Quantum Max Cut on a triangle-free graph with 11 vertices and 14 edges

On 11 qubits, hᵢⱼ = (1 − SWAPᵢⱼ)/2 projects on a singlet. Bound the top eigenvalue λ of Σ hᵢⱼ over the 14 edges 1–2, 1–5, 2–3, 2–9, 3–4, 4–5, 4–11, 5–6, 6–7, 7–8, 7–11, 8–9, 9–10, 10–11.

Bounds are rounded outwards (lower ones down, upper ones up). Percentages come from the printed bounds, and the share of λ that the matching achieves is rounded down.

Any state's score bounds λ from below. A maximum cut, {1,3,6,8,9,11} | {2,4,5,7,10}, misses 4–5, 8–9, and scores 12/2 as a product state. Singlets on the matching 2–3, 4–11, 5–6, 7–8, 9–10 leave 1/4 on the other edges, and score 5 + 9/4 = 7.25.

From above, a star of d edges has Σh ≤ (d+1)/2, so the positive parts of 2⟨h⟩ − 1 form a fractional matching. Its dual, yᵢ + yⱼ ≥ 1 with y = 1/2 on every vertex, gives λ ≤ (14 + 5.5)/2 = 9.75.

Squares of Hermitian operators are nonnegative, and expand by h² = h and {hᵢⱼ, hᵢₖ} = (hᵢⱼ + hᵢₖ − hⱼₖ)/2. Images are under (1 8)(2 9)(3 10)(4 11)(5 7).
  (10 − 7h₁,₂ − 5h₂,₃ − 3h₂,₉)² = 100 − 63h₁,₂ − 50h₂,₃ − 33h₂,₉ − 17.5h₁,₃ − 10.5h₁,₉ − 7.5h₃,₉, weight 5, 2 images
  (4 − 2h₂,₃ − 3h₃,₄)² = 16 − 9h₂,₃ − 12h₃,₄ − 3h₂,₄, weight 7, 2 images
  (7 − 5h₃,₄ − 2h₄,₅ − 3h₄,₁₁)² = 49 − 32.5h₃,₄ − 16h₄,₅ − 22.5h₄,₁₁ − 5h₃,₅ − 7.5h₃,₁₁ − 3h₅,₁₁, weight 7, 2 images
  (9 − 5(h₁,₅ + h₅,₆) − 3h₄,₅)² = 81 − 45(h₁,₅ + h₅,₆) − 30h₄,₅ − 7.5(h₁,₄ + h₄,₆) − 12.5h₁,₆, weight 7, 2 images
The weighted sum is ≥ 0, with constant 2×5×100 + 2×7×16 + 2×7×49 + 2×7×81 = 3044. Dropping non-edges, each coefficient of −h should reach 315:
  1–2, 8–9: 5×63 = 315
  1–5, 7–8: 7×45 = 315
  2–3, 9–10: 5×50 + 7×9 = 313, short by 2 each
  2–9: 2×5×33 = 330
  3–4, 10–11: 7×12 + 7×32.5 = 311.5, short by 3.5 each
  4–5, 7–11: 7×16 + 7×30 = 322
  4–11: 2×7×22.5 = 315
  5–6, 6–7: 7×45 = 315
Since h ≤ 1, λ ≤ (3044 + 11)/315 < 9.6985.

Diagonalization certifies 8.5078 ≤ λ ≤ 8.5079. Measured from the lower end, the stars are 15% off and these squares 14%. At level k of a hierarchy, a semidefinite program finds the best sum of squares of degree-k polynomials in Paulis or swaps:
  Pauli level 1 (30 moments): λ ≤ 12.0298, 41% off
  swap level 1 (540 moments, 0.1 s): λ ≤ 8.9281, 4.9% off
  Pauli level 2 (540 moments, 0.3 s): λ ≤ 8.6725, 1.9% off
  swap level 1 plus products of two edges (1622 moments, 2 s): λ ≤ 8.5216, 0.16% off

Uncertified ⟨h⟩ at swap level 1 (in brackets, the top eigenstate), for one edge of each symmetry class: 0.64 (0.45) on 1–2, 0.67 (0.73) on 1–5, 0.63 (0.70) on 2–3, 0.61 (0.63) on 2–9, 0.73 (0.69) on 3–4, 0.48 (0.37) on 4–5, 0.63 (0.68) on 4–11, 0.69 (0.66) on 5–6. The relaxation puts 17.632 on the 55 pairs within {1…11}, where a total spin ≥ 1/2 allows (11 − 1)(11 + 3)/8 = 17.5. That constraint alone gives 8.9214, closing 2% of the gap. Summed before rounding, the relaxation puts 3.149 on 1–2, 1–5, 2–3, 3–4, 4–5, whose top eigenvalue is ≈ 3.118. That constraint with its symmetry images gives 8.9221, closing 1% of the gap.

Total spin 11/2 scores 0. For each lower total spin S, the top eigenvalue, and its bound from swap level 1 with ⟨hS²⟩ = S(S+1)⟨h⟩ imposed:
  S = 9/2, irrep [10,1], dimension 11 − 1 = 10: 2.5; bound 2.613
  S = 7/2, irrep [9,2], dimension 55 − 11 = 44: 4.795; bound 5.090
  S = 5/2, irrep [8,3], dimension 165 − 55 = 110: 6.668; bound 7.047
  S = 3/2, irrep [7,4], dimension 330 − 165 = 165: 7.815; bound 8.335
  S = 1/2, irrep [6,5], dimension 462 − 330 = 132: 8.508; bound 8.916
Only S = 1/2 has a bound reaching λ.

By the printed squares alone, the matching achieves 7.25/9.6985 ≥ 74.7% of λ. With an integral matching the star formula would read (14 + 5)/2 = 9.5, which the squares miss but diagonalization confirms.